Bose–Hubbard model on the chain of linked triangles at filling 1

Each site of the infinite chain of linked triangles (each triangle has a base AA and a tip B, and a link joins each base to the next) holds any number of bosons, n = b†b. An A site (2/3 of all) has 1 tip bond, 1 base bond and 1 link bond, and a B site has 2 tip bonds.
H = −Σ_tip K_ij − ½ Σ_base K_ij − ½ Σ_link K_ij + Σ u_i, with K_ij = b_i†b_j + h.c. and u = 8n(n − 1).
Bound e, the lowest energy per site at mean density ⟨n⟩ = 1.

Bounds and percentage ranges are rounded outwards (lower ends down, upper ends up). Gaps and other percentages come from the printed numbers.

Anderson's bound writes H as a sum of overlapping cluster Hamiltonians h, each at least its lowest level. A chemical potential handles the density: replacing u by v = u − 1.1n shifts e by −1.1. Each h conserves N = Σ n, so small N can be diagonalized (levels at or near the minimum are rounded down, to certified floors). For the tail of large N, h is bounded by a sum of one-site floors, since ±K_ij ≤ n_i + n_j.
A tip bond, from A to B, has h = −K₁₂ + ½v₁ + ½v₂. On |0, 2⟩, |1, 1⟩, |2, 0⟩ it is [6.9, −√2, 0; −√2, −1.1, −√2; 0, −√2, 6.9]. For N = 0…2 the lowest levels are 0, −1.55, −1.57214. For whole n the floor is 4n² − 5.55n ≥ 5n − 6.55 on A and 4n² − 5.55n ≥ 5n − 6.55 on B, so h ≥ 5N − 13.1, which is at least 1.9 from N = 3 on.
A base bond has h = −½K₁₂ + ¼(v₁ + v₂). On |1, 1⟩, |2, 0⟩ (symmetrized) it is [−0.55, −1; −1, 3.45]. For N = 0…2 the lowest levels are 0, −0.775, −0.78607. For whole n the floor is 2n² − 2.775n ≥ 3n − 3.775 on each end, so h ≥ 3N − 7.55, which is at least 1.45 from N = 3 on.
A link bond has the same h as a base bond.
So e ≥ 1.1 + 2/3 × (−1.57214) + 1/3 × (−0.78607) + 1/3 × (−0.78607) ≥ −0.4722.

For the star of bonds around an A site, let h be 0.85u − 6.32n at the centre, plus 0.11u − 0.665n − 0.52K for its tip neighbour, plus 0.03u − 0.14n − 0.25K for its base neighbour, plus 0.03u − 0.14n − 0.25K for its link neighbour. For N = 0…8 the lowest levels are 0, −6.3873, −7.1521, −7.3549, −7.49817, −7.2569, −6.9102, −6.2561, −5.4599. For whole n the floor is 6.8n² − 14.14n ≥ 0.9n − 8.24 on the centre, 0.88n² − 2.065n ≥ 0.9n − 2.41 on one tip, 0.24n² − 0.63n ≥ 0.9n − 2.43 on one tip and 0.24n² − 0.63n ≥ 0.9n − 2.43 on one tip, so h ≥ 0.9N − 15.51, which is at least −7.41 from N = 9 on.
For the star of bonds around a B site, let h be 0.78u − 5.29n at the centre, plus the mean of 0.18u − 0.04n − 0.96K over its 2 tip neighbours. For N = 0…4 the lowest levels are 0, −5.376, −5.5823, −5.60987, −4.4781. For whole n the floor is 6.24n² − 12.49n ≥ 1.8n − 8.05 on the centre and 0.72n² − 1.22n ≥ 1.8n − 3.16 on each of 2 tips, so h ≥ 1.8N − 14.37, which is at least −5.37 from N = 5 on.
The stars add up to H with u replaced by u − 6.62n, so e ≥ 6.62 + 2/3 × (−7.49817) + 1/3 × (−5.60987) ≥ −0.2488.

Trial states bound e from above. The best Gutzwiller product of one-site states that was found has n = 1. On-site energy 0 and hopping 0 give e ≤ 0.0000. Products of clusters of 2 sites, holding 1/2 of the tip bonds and 1/2 of the link bonds, give −0.0924. A pair gas starts from n = 1 everywhere, with energy 0. Exciting a bond to (|2, 0⟩ + |0, 2⟩)/√2 costs Δ = 16, with matrix element τ = 2, 1 and 1 on tip, base and link bonds. Let ψ be the square root of a distribution that excites disjoint bonds with weight y² each, y = 0.12, 0.06 and 0.06. As ψ ≥ 0 and no off-diagonal element of H is positive, other hops can be dropped, and a bond that is excited with probability w adds at most w(Δ − 2τ/y). The monomer–dimer recursion gives w ≥ 0.01390, 0.003462 and 0.003463. With 2/3, 1/3 and 1/3 bonds per site that adds at most −0.2006, so e ≤ −0.2006. Matrix-product states of bond dimension 2, 4, 8 and 12 give −0.1183, −0.2294, −0.2295 and −0.2295.

In the table, a cluster's bonds first have equal weights within a class, each with its share of its ends. Then each u, n and bond gets its own weight. The chemical potential is optimized for every entry. Sectors up to the listed N (lower for a row's smaller clusters) are certified one by one, on symmetric states, which hold the lowest level by Perron–Frobenius. A double star is a bond and every bond that touches it. A star's rim is the bonds among its tips. 'With all neighbours' adds every adjacent site, and all bonds among them. A ball of radius 2 has the sites within two steps of one, and their bonds. An asterisk means that the tail's floor is reached, so a higher N could do better. Gaps from the reweighted bounds to −0.2295 are relative to T = 0.476, the size of the hopping energy in the matrix-product state.
clusters | sites | N ≤ | states in the largest sector | e ≥ (equal) | e ≥ (reweighted) | gap | seconds
bonds | 2, 2, 2 | 24 | 25 | −0.4722 | −0.4722 | 51% | 0.3
triangles + link bonds | 3, 2 | 6 | 16 | −0.3273 | −0.3242 | 20% | 0.08
stars | 4, 3 | 8 | 165 | −0.2913 | −0.2487 | 4.0% | 0.4
stars with their rims | 4, 3 | 16 | 969 | −0.2776 | −0.2375 | 1.7% | 2
triangles with all neighbours | 5 | 19 | 4455 | −0.2480 | −0.2320* | 0.53% | 2
double stars | 4, 5, 6 | 23 | 49140 | −0.2661 | −0.2321* | 0.55% | 65
bonds with all neighbours | 4, 5, 6 | 13 | 4284 | −0.2535 | −0.2317* | 0.46% | 4
balls of radius 2 | 7, 5 | 19 | 177100 | −0.2477 | −0.2461* | 3.5% | 660

For the bonds with all neighbours, leaving the weights of n, of u or of the bonds unoptimized gives −0.2449, −0.2514 or −0.2435. With all weights free, also making equivalent sites agree on every P(n) up to n = 4 gives −0.2308. Thus −0.2308 ≤ e ≤ −0.2295, and the Gutzwiller bound is too high by 48% to 49% of T.

With the hopping scaled by s, using reweighted bonds with all neighbours:
s | e ≥ | Gutzwiller e ≤ | its largest |⟨b⟩|
1/4 | −0.0135 | 0.0000 | 0
1/2 | −0.0553 | 0.0000 | 0
3/4 | −0.1274 (limited by the tail) | 0.0000 | 0
5/4 | −0.3696 | 0.0000 | 0
3/2 | −0.5421 | −0.0179 | 0.37
2 | −0.9904 (limited by the tail) | −0.3311 | 0.67
As e is concave in s, the true hopping energy at s = 1 is at least (−0.3696 + 0.2295)/0.25 = −0.5604 and at most (−0.2295 + 0.1274)/0.25 = −0.4084.